The low levels of HeH₄⁵⁺ as an uneven chain

Nuclei 1–5, of charges 2, 1, 1, 1, 1, are fixed on the z axis at 0, 0.5, 1.25, 1.75 and 2.75. An electron in ℝ³, at distances r₁, …, r₅ from them, has H = −½Δ − 2/r₁ − 1/r₂ − 1/r₃ − 1/r₄ − 1/r₅ in atomic units. Which levels lie below −1.805, and in what order?

Bounds are rounded outwards (lower ones down, upper ones up). Gaps come from the printed bounds.

The point group is C∞v, and no two sites are equivalent. Sectors with axial angular momentum 0, 1, 2 are σ, π, δ; π is 2-fold. The second level of σ is called 2σ. One s orbital on each of the 5 sites spans 5×σ, and the 15 p orbitals span 5×σ and 5×π.

The table gives the distances Rᵢⱼ and, from their unrounded values, the potential of the other charges Zⱼ and ⟨H⟩ (rounded up) in each nucleus's own 1s orbital.
site | to 1 | to 2 | to 3 | to 4 | to 5 | Σ Zⱼ/Rᵢⱼ | 1s energy
1 | 0 | 0.5 | 1.25 | 1.75 | 2.75 | 3.74 | −5.17
2 | 0.5 | 0 | 0.75 | 1.25 | 2.25 | 6.58 | −4.18
3 | 1.25 | 0.75 | 0 | 0.5 | 1.5 | 5.60 | −4.09
4 | 1.75 | 1.25 | 0.5 | 0 | 1 | 4.94 | −3.82
5 | 2.75 | 2.25 | 1.5 | 1 | 0 | 2.84 | −2.95

By Birman–Schwinger, the levels below −(1.9)²/2 are as many as the eigenvalues above 1.9 of Σ ZᵢPᵢₙ/n, where Zᵢ is site i's charge and Pᵢₙ projects on its shell n of Sturmians (hydrogen orbitals with exponent 1.9) in the inner product of −½Δ + 1.805. Past shell N, replacing 1/n by 0 can only lower that count, and by 1/(N+1) only raise it. The larger count is finite once 6/(N+1) < 1.9, from N = 3 on. Interval arithmetic gives these numbers of levels in each sector, and of states in all:
N | σ | π | others | states | time
2 | ≥2 | ≥0 | ≥0 | ≥2 | 10 ms
3 | 3–6 | 1–2 | 0 | 5–10 | 40 ms
4 | 4–5 | 1–2 | 0 | 6–9 | 50 ms
6 | 5 | 2 | 0 | 9 | 70 ms
Once angular momentum 3 has no level, the centrifugal term empties all higher ones. So exactly 9 states, not counting spin, lie below −1.805.

Moving the exponent from 1.9 until a count changes encloses each level E.
level | N=4 (0.3 s) | N=8 (0.4 s) | N=20 (6.2 s) | functions | last gap/(−E)
1σ | [−5.96, −5.40] | [−5.805, −5.729] | [−5.7826, −5.7773] | 1050 | 0.09%
2σ | [−4.49, −3.98] | [−4.365, −4.300] | [−4.3457, −4.3409] | 1050 | 0.1%
3σ | [−2.97, −2.36] | [−2.824, −2.765] | [−2.8065, −2.8026] | 1050 | 0.1%
4σ | [−2.34, −1.95] | [−2.216, −2.158] | [−2.1973, −2.1933] | 1050 | 0.2%
5σ | [−2.12, −1.54] | [−1.944, −1.895] | [−1.9311, −1.9291] | 1050 | 0.1%
1π | [−2.82, −2.63] | [−2.784, −2.771] | [−2.78079, −2.78052] | 950 | 0.01%
2π | [−2.00, −1.66] | [−1.931, −1.912] | [−1.92708, −1.92666] | 950 | 0.02%
Of 10 pairs of levels in different sectors, these columns order 7, 8 and 10. N = 20 proves 1σ < 2σ < 3σ < 1π < 4σ < 5σ < 2π.

The first excitation, to 2σ, costs between 1.43 and 1.45.

With all lengths times 0.5, N = 20 gives 1σ in [−8.3940, −8.3919], 2σ in [−5.1783, −5.1754], 3σ in [−3.05669, −3.05587], 1π in [−3.53828, −3.53816], 4σ in [−2.3226, −2.3197], 5σ in [−2.0804, −2.0789] and 2π in [−2.03324, −2.03311]. So on the way 3σ crosses 1π.